How much charge puts CB¹⁰⁺'s 1sσ level at −50?

An electron in ℝ³ has H = −½Δ − λ(6/r_A + 5/r_B) in atomic units, with A and B fixed 0.15 apart. 1sσ is the lowest level with axial angular momentum 0. We enclose the coupling λ at which its energy is −50.

Bounds are rounded outwards (lower ones down, upper ones up), and the denominator ⟨P·WP⟩ is rounded down. Gaps come from the printed bounds.

Put ξ = (r_A+r_B)/0.15, η = (r_B−r_A)/0.15 and ψ = e^(−0.75ξ)P(ξ,η). Times 2r_Ar_B, the equation becomes LP = λWP, with W = 1.65ξ + 0.15η ≥ 1.5 and
LP = −(ξ²−1)(P_ξξ − 1.5P_ξ) − 2ξ(P_ξ − 0.75P) − (1−η²)(P_ηη − 0.5625P) + 2ηP_η.
L is symmetric for the weight e^(−1.5ξ), under which ξ and η are independent, with ⟨ξ⟩ = 5/3, ⟨ξ²⟩ = 29/9, ⟨ξ³⟩ = 67/9, ⟨ξ⁴⟩ = 563/27, ⟨η²⟩ = 1/3, ⟨η⁴⟩ = 1/5, ⟨η⁶⟩ = 1/7 and ⟨η⁸⟩ = 1/9.

λ is the lowest eigenvalue of this problem, and Temple's bound needs a floor ρ under the second. The values of 1/λ are the eigenvalues of the attraction relative to −½Δ + 50. For one charge Z they are (1/10)Z times 1 (once), 1/2, 1/3, …, from hydrogen's levels at m = 0. By Weyl's inequality, the sum's second is at most A's second plus B's first. So 1/λ₂ ≤ (3/5)(1/2) + (1/2)(1), and ρ = 5/4 will do. Adding the two top ones already gives λ ≥ 10/11.

L acts as
L(1) = 0.5625 + 1.5ξ − 0.5625η²,
L(η²) = −2 + 6.5625η² + 1.5ξη² − 0.5625η⁴,
L(ξ) = −1.5 − 1.4375ξ + 3ξ² − 0.5625ξη²,
L(η) = 2.5625η + 1.5ξη − 0.5625η³,
so P = 19 + ξ + 2η + 2η² has LP = 5.1875 + 27.0625ξ + 5.125η + 3ξ² + 3ξη + 2.4375η² + 2.4375ξη² − 1.125η³ − 1.125η⁴ and WP = 31.35ξ + 2.85η + 1.65ξ² + 3.45ξη + 0.3η² + 3.3ξη² + 0.3η³.
Then ⟨P·LP⟩/⟨P·WP⟩ ≈ 1346.429/1294.062, the mean, is between 1.04046 and 1.04047, so λ ≤ 1.04047. The residual f = LP − 1.04WP is
5.1875 − 5.5415ξ + 2.161η + 1.284ξ² − 0.588ξη + 2.1255η² − 0.9945ξη² − 1.437η³ − 1.125η⁴.
Averaged over η, f² is about 32.8969 − 67.3260ξ + 49.2584ξ² − 15.0819ξ³ + 1.64866ξ⁴, and its exact coefficients give ⟨f²⟩ ≤ 1.51. The variance is at most ⟨f²/W⟩/⟨P·WP⟩, and W ≥ 1.5 puts that under 1.51/(1.5×1294.062) ≤ 0.000778. Temple's bound, mean − variance/(ρ − mean), is λ ≥ 1.04046 − 0.000778/(5/4 − 1.04047) ≥ 1.0367.

Goerisch's device recovers what W ≥ 1.5 wastes: for any polynomial w, ⟨f²/W⟩ ≤ 2⟨fw⟩ − ⟨Ww²⟩ + ⟨(f−Ww)²⟩/1.5. From 1.01 at w = 0, the best w of degrees (0,1) in ξ and η gives 1.01 (λ ≥ 1.03673), (1,2) gives 0.608 (λ ≥ 1.03821), (1,4) gives 0.595 (λ ≥ 1.03826), (2,6) gives 0.409 (λ ≥ 1.03895) and (4,8) gives 0.347 (λ ≥ 1.03918).

At w = 0, dropping any term but the 19 from 19 + ξ + 2η + 2η² leaves [1.004, 1.043] without 2η², [1.017, 1.043] without ξ and [1.028, 1.043] without 2η.

Lehmann's method maximizes Temple's bound over all P of given degrees in ξ and η, still with ρ = 5/4. The small w has the same degrees as P, and the large w, which the gap refers to, one more in ξ and two more in η. Each row raises whichever degree turns out to help more.
degrees | λ ≥ (small w) | λ ≥ (large w) | λ ≤ | gap/λ | time
(0,0) | 0.983 | 1.006 | 1.046 | 3.8% | 1 ms
(1,0) | 1.000 | 1.018 | 1.044 | 2.5% | 3 ms
(1,1) | 1.007 | 1.020 | 1.043 | 2.2% | 4 ms
(1,2) | 1.0384 | 1.0391 | 1.0405 | 0.13% | 7 ms
(2,2) | 1.03992 | 1.04008 | 1.04037 | 0.028% | 20 ms
(3,2) | 1.04016 | 1.04024 | 1.04036 | 0.012% | 30 ms
(3,3) | 1.040267 | 1.040297 | 1.040356 | 0.0057% | 50 ms
(4,3) | 1.040317 | 1.040330 | 1.040355 | 0.0024% | 80 ms
(4,4) | 1.040336 | 1.040342 | 1.040354 | 0.0012% | 0.1 s

By scaling, charges 6 and 5 at the distance 0.15λ have the energy (−50)/λ². By the virial theorem, distance times energy falls as they part, so CB¹⁰⁺ at 0.15 has 1sσ above (−50)/1.040342 ≥ −48.07.